Proving the ground-state spin of a dimer of edge-sharing t₂g ions with seven electrons as the crystal field varies

The cluster has six orbitals and seven electrons, with model parameters in eV:
- ions A and B: orbitals xz, yz and xy at ε = 0, with xy raised by 0.3; U = 4, J = 0.8
Each atom has Σ εᵢnᵢ + U Σ nᵢ↑nᵢ↓, plus Kanamori's (U − 5J/2)nᵢnⱼ − 2J Sᵢ·Sⱼ + J(c†ᵢ↑c†ᵢ↓cⱼ↓cⱼ↑ + h.c.) for each pair of its orbitals. The hopping −t Σσ (c†ᵢσ cⱼσ + h.c.) has t = 0.4 for A(xy)–B(xy); t = −0.2 for A(xz)–B(yz) and A(yz)–B(xz).

Let H(λ) be this Hamiltonian with λ eV added to the levels of A(yz) and B(yz). E(S) is the finite model's lowest energy with seven electrons and total spin S. Which spin is lowest at each point of 0 ≤ λ ≤ 1?

Lower bounds are rounded down (after a tiny safety margin that can shift even round values), intervals where the spin is proved are rounded inwards, and those that contain a crossing outwards. Percentages come from the printed intervals.

Values on a grid prove nothing in between, but each E is a minimum of functions linear in λ, and so is concave. It therefore lies above the chord through any two lower bounds, between their points, and below the straight line ⟨H(λ)⟩ of any one trial state, whose slope is that state's occupation of the raised orbitals. The lower bounds below come from verified Cholesky factorizations (the numbers of multiplets are 210 for S = 1/2 and 84 for S = 3/2; 0.2 s in all), and the lines from the lowest state at each point, rounded upwards.

λ | E(1/2) ≥ | line above E(1/2) | E(3/2) ≥ | line above E(3/2) | other spins ≥
0 | 18.7921 | 18.7922 + 2.4992λ | 18.7766 | 18.7767 + 2.4995λ | 18.7999
0.1 | 19.0259 | 18.8052 + 2.2081λ | 19.0177 | 18.785 + 2.328λ | 19.0438
0.16 | 19.1555 | 18.8161 + 2.1224λ | 19.1549 | 18.7954 + 2.2472λ | 19.1845
0.2 | 19.2397 | 18.822 + 2.0891λ | 19.2439 | 18.8031 + 2.2045λ | 19.2763
0.5 | 19.8515 | 18.844 + 2.0154λ | 19.8780 | 18.8482 + 2.0599λ | 19.8999
1 | 20.8535 | 18.8572 + 1.9965λ | 20.8932 | 18.88 + 2.0134λ | 20.8999

The lines above E(1/2) from λ = 0.5 and 1 meet at λ ≈ 0.69841, at a height of 20.2516. The nearest rival chord, under E(3/2), is at 20.2809 there and clears both ends too, so S = 1/2 on that whole interval. Between λ = 0.1 and 0.16, the chord under E(1/2) minus the line 18.785 + 2.328λ above E(3/2) goes from 0.0081 to −0.00198, which gives S = 3/2 from 0.1 up to 0.148. Between λ = 0.2 and 0.16, the chord under E(3/2) minus the line 18.822 + 2.0891λ above E(1/2) goes from 0.00408 to −0.001356, which gives S = 1/2 from 0.2 down to 0.170. The points were chosen one at a time, each near the middle of a long stretch that was still open. Using every interval's chords and the lines from its two ends, they decide this much:

point added | proved | share of the range left open
0 and 1 | S = 3/2 on (0, 0.03); S = 1/2 on (0.68, 1) | 65%
0.5 | S = 3/2 on (0, 0.04); S = 1/2 on (0.36, 1) | 32%
0.2 | S = 3/2 on (0, 0.05); S = 1/2 on (0.19, 1) | 14%
0.1 | S = 3/2 on (0, 0.14); S = 1/2 on (0.18, 1) | 4.0%
0.16 | S = 3/2 on (0, 0.1638); S = 1/2 on (0.1677, 1) | 0.39%

The quartet and the doublet cross somewhere in 0.1638 ≤ λ ≤ 0.1677. At λ = 0.16 their lines' slopes are 2.2472 and 2.1224, so raising λ favours the doublet.